The dipole polarizability of a two-scale Coulomb well, in two dimensions

One particle moves in the 2D continuum with H = −½∇² + V and V = −1/(4r) + [3/8 − 1/(4r)]/[1 + (1/2) exp(r/2)]. The positive function ψ = exp(−r) + (1/2) exp(−r/2) solves Hψ = Eψ with E = −1/8, and so is the ground state. For W = r cos φ, bound α = 2⟨Wψ|(H − E)⁻¹|Wψ⟩/⟨ψ|ψ⟩ from both sides, using only averages in ψ. Bounds are rounded outwards. Widths are taken from the printed bounds; other table entries, intermediate steps and diagnostics use unrounded values.

As an exception, percentages come from the printed numbers.

The density ψ² has ⟨r⟩ = 145/102, ⟨r²⟩ = 661/204, ⟨r³⟩ = 3211/306 and ⟨r⁴⟩ = 82445/1836. With u = rψ′/ψ, ⟨u²⟩ = 145/102, ⟨u²r⟩ = 73/18 and ⟨u²r²⟩ = 28465/1836, and by parts ⟨2urᵏ⟩ = −(k + 2)⟨rᵏ⟩. The angular factor Y = cos φ has mean square 1/2, and −r²∇²Y = Y.

For a trial response Fψ, the energy above E is ½⟨|∇F|²⟩, so Hylleraas's principle reads α ≥ ⟨4FW − |∇F|²⟩. With F = f(r)Y this is (1/2)⟨4fr − f′² − f²/r²⟩. The best multiple of r gives Kirkwood's α ≥ (1/2)×(661/102)²/2 = 436921/41616 ≈ 10.49. Adding r² gives the matrix [2, 145/34; 145/34, 3305/204] and source v = (661/102, 3211/153), so f = 64445r/59154 + 149161r²/147885 and α ≥ (1/2)×28.2280 ≈ 14.114.

From above, take any flow J that carries the induced charge, −∇·(ψ²J) = 2ψ²W. Then ⟨4FW − |∇F|²⟩ = ⟨|J|² − |J − ∇F|²⟩, so α ≤ ⟨|J|²⟩ (Thomson's principle), with no need for a gap. For J = aY r̂ + br∇Y, any a(r) fixes b = 2r² + ra′ + (1 + 2u)a, and α ≤ (1/2)⟨a² + b²⟩. A purely angular flow gives α ≤ 2⟨r⁴⟩ = 82445/918 ≈ 89.81. For a = c, the bound is (1/2)[82445/459 − 2×(661/34)c + Bc²], with B = 4×(145/102) − 2 = 188/51. At c = 1983/376 it is α ≤ 26608039/690336 ≈ 38.55. Two terms have B = [188/51, 1177/153; 1177/153, 48421/1836] and the source 3v, so a = 0.7460 + 2.170 r and α ≤ 14.255.

With n terms on each side (powers 1, 2, 3, 4, … in f, and one lower in a):
n | ms | α ≥ | α ≤ | width/α
1 | 1 | 10.4 | 38.6 | 199%
2 | 2 | 14.11 | 14.26 | 1.1%
3 | 4 | 14.132 | 14.201 | 0.49%
4 | 10 | 14.136 | 14.150 | 0.099%
6 | 18 | 14.13723 | 14.13793 | 0.0050%
8 | 31 | 14.13727 | 14.13746 | 0.0013%
12 | 68 | 14.1372814 | 14.1372868 | 3.8×10⁻⁵%

Before rounding, the width is exactly ⟨|J − ∇F|²⟩. The flow accounts for 87% of it at n = 1 and 82% at n = 2. Kirkwood's value, 436921/41616, is 26% too low. Read backwards with the last row, Unsöld's α ≤ 2⟨W²⟩/Δ limits the gap Δ from E to this channel's spectrum to at most 0.2292, which says less than the continuum's threshold, 1/8 above E.